Bose–Bose mixture on the dimerized chain at filling 1/4 + 1/4

Each site of the infinite dimerized chain (odd and even bonds alternate) holds any number of bosons a and b, with n = n_a + n_b. A site has 1 odd bond and 1 even bond.
H = −Σ_odd K_ij − 3 Σ_even K_ij + Σ u_i, with K_ij = a_i†a_j + ½b_i†b_j + h.c. and u = 6n_a(n_a − 1) + 6n_b(n_b − 1) + 3n_a n_b.
Bound e, the lowest energy per site at mean density ⟨n_a⟩ = 1/4 and ⟨n_b⟩ = 1/4.

Bounds and percentage ranges are rounded outwards (lower ends down, upper ends up). Gaps and other percentages come from the printed numbers.

Anderson's bound writes H as a sum of overlapping cluster Hamiltonians h, each at least its lowest level. A chemical potential handles the density: replacing u by v = u + 3n_a + n_b shifts e by 1. Each h conserves N = Σ n, so small N can be diagonalized (levels at or near the minimum are rounded down, to certified floors). For the tail of large N, h is bounded by a sum of one-site floors, since K_ij ≤ κ_i + κ_j with κ = n_a + ½n_b, and minimizing over the composition gives u ≥ (15/4)n² − 6n. Of the coefficients of n_a and n_b, the lower is used for n.
An odd bond has h = −K₁₂ + ¼(v₁ + v₂). On |a, b⟩, |ab, 0⟩ (symmetrized) it is [1, −3/2; −3/2, 7/4]. For N = 0…3 the lowest levels, with their (N_a, N_b), are 0, −0.2501 (1, 0), −0.171 (1, 1), 0.688 (1, 2). For whole n the floor is 0.9375n² − 1.75n ≥ 2n − 3.75 on each end, so h ≥ 2N − 7.5, which is at least 0.5 from N = 4 on.
An even bond has 3 times the h of an odd bond.
So e ≥ −1 + 1/2 × (−0.2501) + 1/2 × (−0.7503) ≥ −1.501.

For the star of bonds around a site, let h be 0.52u + 1.63n_a + 0.64n_b at the centre, plus 0.2u + 0.33n_a + 0.09n_b − 0.5K for its odd neighbour, plus 0.28u + 1.26n_a + 0.51n_b − 1.5K for its even neighbour. For N = 0…5 the lowest levels, with their (N_a, N_b), are 0, −0.2653 (1, 0), −0.265 (1, 1), 0.099 (1, 2), 0.957 (2, 2), 2.456 (2, 3). For whole n the floor is 1.95n² − 3.49n ≥ 2n − 3.54 on the centre, 0.75n² − 1.37n ≥ 2n − 3.74 on one tip and 1.05n² − 1.92n ≥ 2n − 3.64 on one tip, so h ≥ 2N − 10.92, which is at least 1.08 from N = 6 on. The stars add up to H with u replaced by u + 3.22n_a + 1.24n_b, so e ≥ −1.115 − 0.2653 ≥ −1.381.

Trial states bound e from above. The best Gutzwiller product of one-site states that was found has probabilities P(0), P(1), … ≈ 0.541, 0.418, 0.040, 0.001, <0.001, … with |⟨a⟩| = 0.47 and |⟨b⟩| = 0.45. From its unrounded amplitudes, on-site energy 0.1928 and hopping −1.2947 give e ≤ −1.101. Products of clusters of 2 sites, holding all the even bonds, give −1.226. Matrix-product states of bond dimension 2, 4, 8 and 12 give −1.238, −1.272, −1.280 and −1.282.

In the table, a cluster's bonds first have equal weights within a class, each with its share of its ends. Then each u, n_a, n_b and bond gets its own weight. The chemical potential is optimized for every entry. Sectors up to the listed N are certified one by one, on symmetric states, which hold the lowest level by Perron–Frobenius. An asterisk means that the tail's floor is reached, so a higher N could do better. Gaps from the reweighted bounds to −1.282 are relative to T = 1.37, the size of the hopping energy in the matrix-product state.
clusters | sites | N ≤ | states in the largest sector | e ≥ (equal) | e ≥ (reweighted) | gap | seconds
bonds | 2, 2 | 18 | 50 | −1.501 | −1.501 | 16% | 2
stars | 3 | 7 | 150 | −1.384 | −1.380 | 7.2% | 0.5
4 consecutive sites | 4, 4 | 8 | 617 | −1.382 | −1.372* | 6.6% | 2
5 consecutive sites | 5 | 10 | 15876 | −1.336 | −1.325 | 3.1% | 13

Once averaged over the lattice's symmetries, a state has the same ⟨n⟩, ⟨u⟩ and ⟨K⟩ throughout each class, and reweighting exploits that. The optimum of the equally weighted 5 consecutive sites has these uncertified averages:
part | averages | its best share of the class's u or K
α: 1 site of degree 1 | ⟨n⟩ = 0.53, ⟨u⟩ = 0.062 | 0.08
β: 1 site of degree 2 | ⟨n⟩ = 0.51, ⟨u⟩ = 0.082 | 0.22
γ: 1 site of degree 2 | ⟨n⟩ = 0.49, ⟨u⟩ = 0.093 | 0.35
δ: 1 site of degree 2 | ⟨n⟩ = 0.51, ⟨u⟩ = 0.093 | 0.29
ε: 1 site of degree 1 | ⟨n⟩ = 0.38, ⟨u⟩ = 0.066 | 0.06
1 even bond α–β | ⟨K⟩ = 0.78 | 0.33
1 odd bond β–γ | ⟨K⟩ = 0.57 | 0.62
1 even bond γ–δ | ⟨K⟩ = 0.72 | 0.67
1 odd bond δ–ε | ⟨K⟩ = 0.59 | 0.38
After reweighting, ⟨u⟩ = 0.090 on sites, ⟨K⟩ = 0.74 on even bonds and ⟨K⟩ = 0.62 on odd bonds. Leaving the weights of n, of u or of the bonds unoptimized gives −1.334, −1.328 or −1.330. With all weights free, also making equivalent sites agree on every P(n) up to n = 4 adds nothing visible. At the reweighted optimum (−1.325) the 5-site cluster has N = 2 and 3 with weights 0.50 and 0.50, and P(n) ≈ 0.527, 0.446, 0.027, <0.001, … on a site of degree 2, against 0.525, 0.451, 0.024, <0.001, … in the matrix-product state. Thus −1.325 ≤ e ≤ −1.282, and the Gutzwiller bound is too high by 13% to 17% of T.

With the hopping scaled by s, using reweighted 4 consecutive sites:
s | e ≥ | Gutzwiller e ≤
1/4 | −0.315 | −0.217
1/2 | −0.656 | −0.485
3/4 | −1.010 | −0.784
5/4 | −1.737 | −1.430
3/2 | −2.106 | −1.767
2 | −2.846 | −2.457
As e is concave in s, the true hopping energy at s = 1 is at least (−2.846 + 1.282)/1 = −1.564 and at most (−1.282 + 0.315)/0.75 < −1.289.